Ising model on the honeycomb lattice: how to share the energy among clusters

The infinite honeycomb lattice consists of the integer points (x, y) with x − y not divisible by 3, with metric R² = x² + xy + y². Each site has a spin σ = ±1, and H = Σ J σᵢσⱼ − Σ h σᵢ, counting each pair once, with couplings labelled by symmetry class.

class | R² | example | pairs per site
1 | 1 | (1,0) to (0,1) | 3/2
2 | 3 | (2,0) to (0,1) | 3
3 | 4 | (−1,0) to (1,0) | 3/2
5 | 9 | (−2,0) to (1,0) | 3

Bound the ground-state energy per site, E₀, for (J₁, J₂, J₃, J₅, h) = (10, 4, 1, 1, 4), (8, 1, −1, −3, 17) and (−3, 1, 1, −1, 1).

With spatial averages M = ⟨σ⟩ and C = ⟨σᵢσⱼ⟩, the energy per site is E = (3/2)J₁C₁ + 3J₂C₂ + (3/2)J₃C₃ + 3J₅C₅ − hM. If a cluster's energy ε averages to E over its symmetry images, then E₀ ≥ min ε. Equal shares divide each coefficient by the number of such terms in the cluster. Optimized shares, from a linear program, move weight between terms that are congruent under the lattice's symmetries. Consistent marginals also allow differences of congruent products that are not in H, which average to zero too. Every bound is checked exactly on all states. The clusters need not be nested, and a site's letter also stands for its value.

sites | cluster | terms in M, C₁, C₂, C₃, C₅ | states up to symmetry
7 | a (3,−2), b (1,−1), c (−1,0), d (1,0), e (2,0), f (0,1), g (1,2) | 7, 3, 9, 3, 3 | 40
8 | a (1,0), b (2,0), c (−1,1), d (0,1), e (2,1), f (3,1), g (0,2), k (1,2) | 8, 8, 10, 3, 2 | 88
10 | a (2,−2), b (0,−1), c (1,−1), d (3,−1), e (1,0), f (2,0), g (−1,1), k (0,1), l (2,1), m (0,2) | 10, 9, 15, 6, 6 | 208
12 | a (0,−2), b (2,−2), c (0,−1), d (1,−1), e (−2,0), f (−1,0), g (1,0), k (2,0), l (−1,1), m (0,1), o (−2,2), p (0,2) | 12, 12, 18, 9, 6 | 430

The 7-site cluster can be checked by hand. The table below lists its states up to symmetry, with their sums of the terms in M, C₁, C₂, C₃, C₅, and their energies.
For (10, 4, 1, 1, 4), equal shares for (M, C₁, C₂, C₃, C₅) are (−4/7, 5, 4/3, 1/2, 1), which gives ε₁ ≥ −295/14. Adding −(1/84)(a + c + g) − (2/21)(b + e + f) + (9/28)d − (85/96)(ab + ae + bc + cf + eg + fg) + (85/48)(be + bf + ef), which averages to 0, gives ε₁′ ≥ −79/8.
For (8, 1, −1, −3, 17), equal shares are (−17/7, 4, 1/3, −1/2, −3), which gives ε₂ ≥ −401/14. Better shares, whose longer fractions are not listed, reach −181/10.
For (−3, 1, 1, −1, 1), equal shares are (−1/7, −3/2, 1/3, 1/2, −1), which gives ε₃ ≥ −38/7. Adding −(4/21)(a + c + g) − (1/42)(b + e + f) + (9/14)d, which averages to 0, gives ε₃′ ≥ −5.

abcdefg | sums of its terms | 42ε₁ | 24ε₁′ | 42ε₂ | 42ε₃ | 3ε₃′
+++++++ | 7, 3, 9, 3, 3 | 1155 | 660 | −525 | −168 | −12
++++++− | 5, 3, 5, 1, 1 | 853 | 573 | −83 | −170 | −11
+++++−+ | 5, 1, 1, 3, 1 | 251 | 63 | −517 | −58 | −4
+++++−− | 3, 1, 1, 1, −1 | 173 | 19 | −19 | −4 | 1
++++−−+ | 3, −1, −3, 3, −1 | −429 | −236 | −453 | 108 | 8
++++−−− | 1, −1, 1, 1, −3 | −283 | −237 | 101 | 218 | 17
+++−+++ | 5, −3, 9, −3, 3 | −183 | −120 | −1203 | 96 | 3
+++−++− | 3, −3, 5, −1, 1 | −401 | −159 | −845 | 178 | 10
+++−+−+ | 3, −1, 1, −3, 1 | −247 | −237 | −523 | −46 | −7
+++−+−− | 1, −1, 1, −1, −1 | −241 | −233 | −109 | 92 | 4
+++−−−+ | 1, 1, −3, −3, −1 | −87 | −56 | 213 | −132 | −13
+++−−−− | −1, 1, 1, −1, −3 | 143 | −9 | 683 | 62 | 2
++−+++− | 3, 3, 1, −1, −1 | 551 | 486 | 359 | −172 | −10
++−++−− | 1, 1, 1, −1, −3 | 95 | −25 | 479 | 50 | 6
++−+−++ | 3, 1, −3, 1, 3 | 117 | 72 | −579 | −228 | −15
++−+−+− | 1, 1, −3, −1, 1 | 39 | 28 | −81 | −174 | −10
++−+−−+ | 1, −1, −3, 1, 1 | −339 | −184 | −459 | −6 | 1
++−+−−− | −1, −1, 1, −1, −1 | −193 | −185 | 95 | 104 | 10
++−−++− | 1, −3, 1, 1, −1 | −619 | −198 | −487 | 260 | 17
++−−+−− | −1, −1, 1, 1, −3 | −235 | −229 | 305 | 230 | 15
++−−−++ | 1, −1, −3, −1, 3 | −297 | −180 | −669 | −132 | −12
++−−−+− | −1, −1, −3, 1, 1 | −291 | −176 | −255 | 6 | −1
++−−−−+ | −1, 1, −3, −1, 1 | 87 | 44 | 123 | −162 | −14
++−−−−− | −3, 1, 1, 1, −1 | 317 | 91 | 593 | 32 | 1
+−++−−+ | 1, −3, −3, 3, −3 | −885 | −237 | −333 | 330 | 24
+−++−−− | −1, −3, 1, 1, −1 | −571 | −142 | −283 | 272 | 21
+−+−−−+ | −1, 3, −3, −3, −3 | 297 | 423 | 1005 | −162 | −15
+−+−−−− | −3, 3, 1, −1, −1 | 695 | 566 | 971 | −136 | −12
+−−+−+− | −1, −1, −3, −1, 3 | −249 | −132 | −465 | −120 | −6
+−−+−−− | −3, −3, 5, −1, 1 | −257 | −47 | −233 | 214 | 18
+−−−−+− | −3, 1, −3, 1, 3 | 261 | 144 | 33 | −192 | −15
+−−−−−− | −5, 3, 5, 1, 1 | 1093 | 709 | 937 | −110 | −9
−+−+++− | 1, 3, −3, −3, −3 | 249 | 399 | 801 | −174 | −9
−+−++−− | −1, 1, −3, −3, −1 | −39 | −16 | 417 | −120 | −5
−+−+−−− | −3, −1, 1, −3, 1 | −103 | −133 | 89 | −10 | 3
−+−−++− | −1, −3, −3, 3, −3 | −837 | −237 | −129 | 342 | 24
−+−−+−− | −3, −1, −3, 3, −1 | −285 | −172 | 159 | 144 | 10
−+−−−−− | −5, 1, 1, 3, 1 | 491 | 191 | 503 | 2 | 0
−−−+−−− | −5, −3, 9, −3, 3 | 57 | 48 | −183 | 156 | 15
−−−−−−− | −7, 3, 9, 3, 3 | 1491 | 852 | 903 | −84 | −6

For (10, 4, 1, 1, 4), take σ = −1 only at (0,−1), (1,0), (5,0), (0,1), (2,1), (1,3), (0,4), (1,5), with periods (3,3), (−3,6) (18-site 3×3 cell). Its moments (M, C₁, C₂, C₃, C₅) are (1/9, −13/27, −1/27, 7/27, −1/3), so E₀ ≤ −157/18. The table gives a lowest state of each cluster under equal shares, and its lower bounds. Gaps, in brackets, are relative to the ordering energy (a uniformly random configuration’s energy minus this one’s), 157/18. An entry “same” repeats the bound to its left.

sites | lowest state | equal | optimized | marginals
7 | +−++−−+ | −295/14 (142%) | −79/8 (13%) | same
8 | +−+−−+−+ | −57/5 (31%) | −215/22 (12%) | −39/4 (12%)
10 | ++−−++−−−+ | −161/15 (23%) | −9 (3.2%) | −157/18
12 | ++−−−++−−−++ | −23/2 (32%) | −89/10 (2.0%) | same

So E₀ = −157/18. On 7 sites equal shares pick +−++−−+, which, averaged over the cluster's symmetries, gives ⟨be⟩ = 1 but ⟨ab⟩ = −1, although these are congruent. On 8 sites optimized shares still allow +++−−+++ (2/11), +−+−−+−+ (2/11), +−−++−−+ (4/11), +−−−+++− (2/11) and −−++++−− (1/11), which give ⟨aef⟩ = −3/11 but ⟨abc⟩ = 5/11.

For (8, 1, −1, −3, 17), take σ = −1 only at (1,0), (0,2), with periods (3,0), (0,3) (6-site √3×√3 cell). Its moments are (1/3, −1/3, 1/3, −1/3, 1), so E₀ ≤ −103/6. Gaps, in brackets, are relative to the ordering energy, 103/6. Consistent marginals gain nothing over optimized shares on these clusters.

sites | lowest state | equal | optimized
7 | +++−+++ | −401/14 (67%) | −181/10 (5.4%)
8 | +−++++−+ | −98/5 (14%) | −103/6
10 | ++−++−+−++ | −233/10 (36%) | −103/6
12 | +++−+−+−++−+ | −103/6 | same

So E₀ = −103/6. On 7 sites equal shares pick +++−+++, which gives ⟨d⟩ = −1 but ⟨a⟩ = 1.

For (−3, 1, 1, −1, 1), take σ = −1 only where x + y ≡ 0 mod 3 (6-site √3×√3 cell). Its moments are (1/3, 1/9, −1/3, 1/9, 1), so E₀ ≤ −14/3. Gaps, in brackets, are relative to the ordering energy, 14/3. Consistent marginals gain nothing over optimized shares on these clusters.

sites | lowest state | equal | optimized
7 | ++−+−++ | −38/7 (16%) | −5 (7.1%)
8 | ++++++−− | −137/20 (47%) | −14/3
10 | +−+−+++++− | −11/2 (18%) | −14/3
12 | ++++−−−−++++ | −17/3 (21%) | −14/3

So E₀ = −14/3.

The linear programs for the two largest clusters took 0.1 s on 10 sites and 0.2 s on 12 sites.